The saturation field of the Hubbard model with correlated hopping on the square tube

Spin-½ electrons move on an infinite one-dimensional lattice with sites A, B, C and D in each cell. Each cell's bonds, with the far end's cell offset in brackets, are of two types:
  α (legs): A–A(1), B–B(1), C–C(1), D–D(1), with t = 1, κ = −0.5
  β (rungs): A–B, A–D, B–C, C–D, with t = 0.5, κ = −0.25
Each site has four bonds.

  H = Σ_bonds [−t T_ij + κ(X_ij + X_ji)] + Σ_sites U d_i,

with T_ij = Σ_σ (c†_iσ c_jσ + h.c.), n_i = n_i↑ + n_i↓, d_i = n_i↑ n_i↓ and X_ij = Σ_σ (c†_iσ c_jσ + h.c.) n_i,−σ. Here U = 8. There is n = 1 electron per site. A field adds −ω times the total Sᶻ. What is the least ω = ω_c at which the state with all spins up is a ground state?

Bounds are rounded outwards (lower ones down, upper ones up), and Lanczos's values of Δ up. Percentages come from the printed bounds.

A lower bound on ω_c. The polarized state cannot hop, and is an eigenstate of H with energy 0 per site. If one flipped spin changes H by Δ, a dilute gas of them wins for ω < −Δ. Apply S⁻_A − S⁻_B + S⁻_C − S⁻_D, summed over the cells R with phase exp(ikR) at k = π. Lanczos's recursion from this state has the diagonal elements 0, 8, 8, 8, 8 and squared couplings 22.5, 22.5, 25.92, 22.08. Two vectors give Δ = 4 − √(16 + 22.5) ≤ −2.2048, and further ones −2.6394, −2.7799 and −2.8242.
A larger basis has every configuration, up to translation, that H reaches in a few steps from a flip within one site. With 144 of them, the lowest Δ is about −0.582 at k = 0, −0.756 at π/6, −1.211 at π/3, −1.791 at π/2, −2.330 at 2π/3, −2.703 at 5π/6 and −2.835 at π. At k = π the proved bounds are:
steps | configurations | ω_c is at least
1 | 20 | 2.2048
2 | 48 | 2.6566
3 | 80 | 2.7880
4 | 112 | 2.8255
6 | 176 | 2.8379
9 | 272 | 2.8387
Going on to 368 configurations adds nothing at this precision.
The flip can also fall apart. A hole at k = π changes H by at most −3.0000, and a distant down electron at k = 0 by at most 2.0000, so ω_c ≥ 1, which is no better.

An upper bound. Spread the terms of one cell of H − ωSᶻ − μ Σ n_i over equivalent places in a cluster operator h, or in several (I, II, …). The whole is then a positive sum of symmetric copies of these, so if all spins up is lowest in each, it is an exact ground state. The table has the least ω for which this was proved, with each type of term's total shared equally and with the shares optimized. In equal sharing, each of several clusters counts once for every symmetric copy that it has per cell. All sites are equivalent. Sites are named by position, so B1 is site B of cell 1.
row | sites | bonds | equal weights | optimized | excess over 2.8387 | seconds
(a) | A0 A1; A0 B0 | 1α; 1β | 8.650 | 5.849 | 106% | <0.1
(b) | A0 B0 A1 | 1α 1β | 6.440 | 4.852 | 71% | <0.1
(c) | A0 B0 A1 B1 | 2α 2β | 4.521 | 4.521 | 59% | <0.1
(d) | A0 A1 B1 A2 | 2α 1β | 6.200 | 4.292 | 51% | 0.1
(e) | A0 B0 A1 B1 A2 | 3α 2β | 4.816 | 4.032 | 42% | 0.4
(f) | A0 A1 B1 D1 A2 | 2α 2β | 7.552 | 3.957 | 39% | 0.2
(g) | A0 B0 A1 B1 A2 B2 | 4α 3β | 4.381 | 3.819 | 35% | 0.6
(h) | A0 B0 A1 B1 C1 B2 | 3α 3β | 5.771 | 3.799 | 34% | 1
(i) | A0 B0 A1 B1 A2 B2 A3 | 5α 3β | 4.567 | 3.663 | 29% | 5
(j) | A0 B0 C0 A1 B1 C1 B2 | 4α 4β | 4.925 | 3.686 | 30% | 4

Row (a), with sites numbered from 1 as listed, has bonds α 12 in I and β 12 in II. At ω = 5.85 and μ = 0.272, take
  h on I = −4 T_12 − 4(X_12 + X_21)/2 + 21.331(d_1 + d_2)/2 − 0.42(n_1 + n_2)/2 − 15.6(Sᶻ_1 + Sᶻ_2)/2.
  h on II = −2 T_12 − 2(X_12 + X_21)/2 + 10.669(d_1 + d_2)/2 − 0.668(n_1 + n_2)/2 − 7.8(Sᶻ_1 + Sᶻ_2)/2.
All spins up has −8.22 and −4.568. With Sᶻ lower by ½, 1, 3/2, … the lowest levels exceed that by about 0.11, 0.001, 7.91, 15.60 on I; 0.28, 0.001, 4.18, 7.80 on II. So ω_c ≤ 5.85. The table's 5.849 has a separate certificate, not shown, with less rounded coefficients.

Row (b) has bonds α 13, β 12. At ω = 4.86 and μ = 1.992, take
  h = −4 T_13 − 2 T_12 − 3.207 X_13 − 0.793 X_31 − 2.157 X_12 + 0.157 X_21 + 23.536 d_1 − 1.687 d_2 + 10.151 d_3 − 5.163 n_1 + 1.071 n_2 − 3.876 n_3 − 9.714 Sᶻ_1 − 3.182 Sᶻ_2 − 6.544 Sᶻ_3.
All spins up has −17.688. The levels exceed that by about 0.005, 0.01, 1.28, 3.74, 14.75, 19.44. So ω_c ≤ 4.86. The table's 4.852 has a separate certificate.

Row (f) has bonds α 12 25, β 23 24. At ω = 3.96 and μ = 2.024, take
  h = −4(T_12 + T_25)/2 − 2(T_23 + T_24)/2 + 0.599(X_12 + X_52)/2 − 4.599(X_21 + X_25)/2 − 2.919(X_23 + X_24)/2 + 0.919(X_32 + X_42)/2 + 7.738(d_1 + d_5)/2 + 21.882 d_2 + 2.38(d_3 + d_4)/2 − 3.354(n_1 + n_5)/2 − 3.322 n_2 − 1.42(n_3 + n_4)/2 − 5.598(Sᶻ_1 + Sᶻ_5)/2 − 7.916 Sᶻ_2 − 2.326(Sᶻ_3 + Sᶻ_4)/2.
All spins up has −16.016. The levels exceed that by about 0.40, 0.003, 0.83, 1.10, 2.16, 2.52, 4.50, 4.73, 12.45, 15.84. So ω_c ≤ 3.96. The table's 3.957 has a separate certificate.

Row (g) has bonds α 13 24 35 46, β 12 34 56. At ω = 3.82 and μ = 1.917, take
  h = −4(T_13 + T_24 + T_35 + T_46)/4 − 1.101(T_12 + T_56)/2 − 0.899 T_34 − 0.455(X_13 + X_24 + X_53 + X_64)/4 − 3.545(X_31 + X_35 + X_42 + X_46)/4 + 1.211(X_12 + X_21 + X_56 + X_65)/4 − 3.211(X_34 + X_43)/2 + 7.702(d_1 + d_2 + d_5 + d_6)/4 + 24.298(d_3 + d_4)/2 − 2.946(n_1 + n_2 + n_5 + n_6)/4 − 4.722(n_3 + n_4)/2 − 6.028(Sᶻ_1 + Sᶻ_2 + Sᶻ_5 + Sᶻ_6)/4 − 9.252(Sᶻ_3 + Sᶻ_4)/2.
All spins up has −15.308. The levels exceed that by about 0.35, 0.001, 0.66, 0.91, 1.77, 2.08, 2.90, 3.50, 6.69, 7.73, 13.15, 15.28. So ω_c ≤ 3.82. The table's 3.819 has a separate certificate.

Row (i) is best, and equal weights reach only 4.381. Result: 2.8387 ≤ ω_c ≤ 3.663. So no larger complex can lie more than 0.8243 per flip below the best of the trial states. The upper bound comes from row (i), by a separate certificate that is not shown.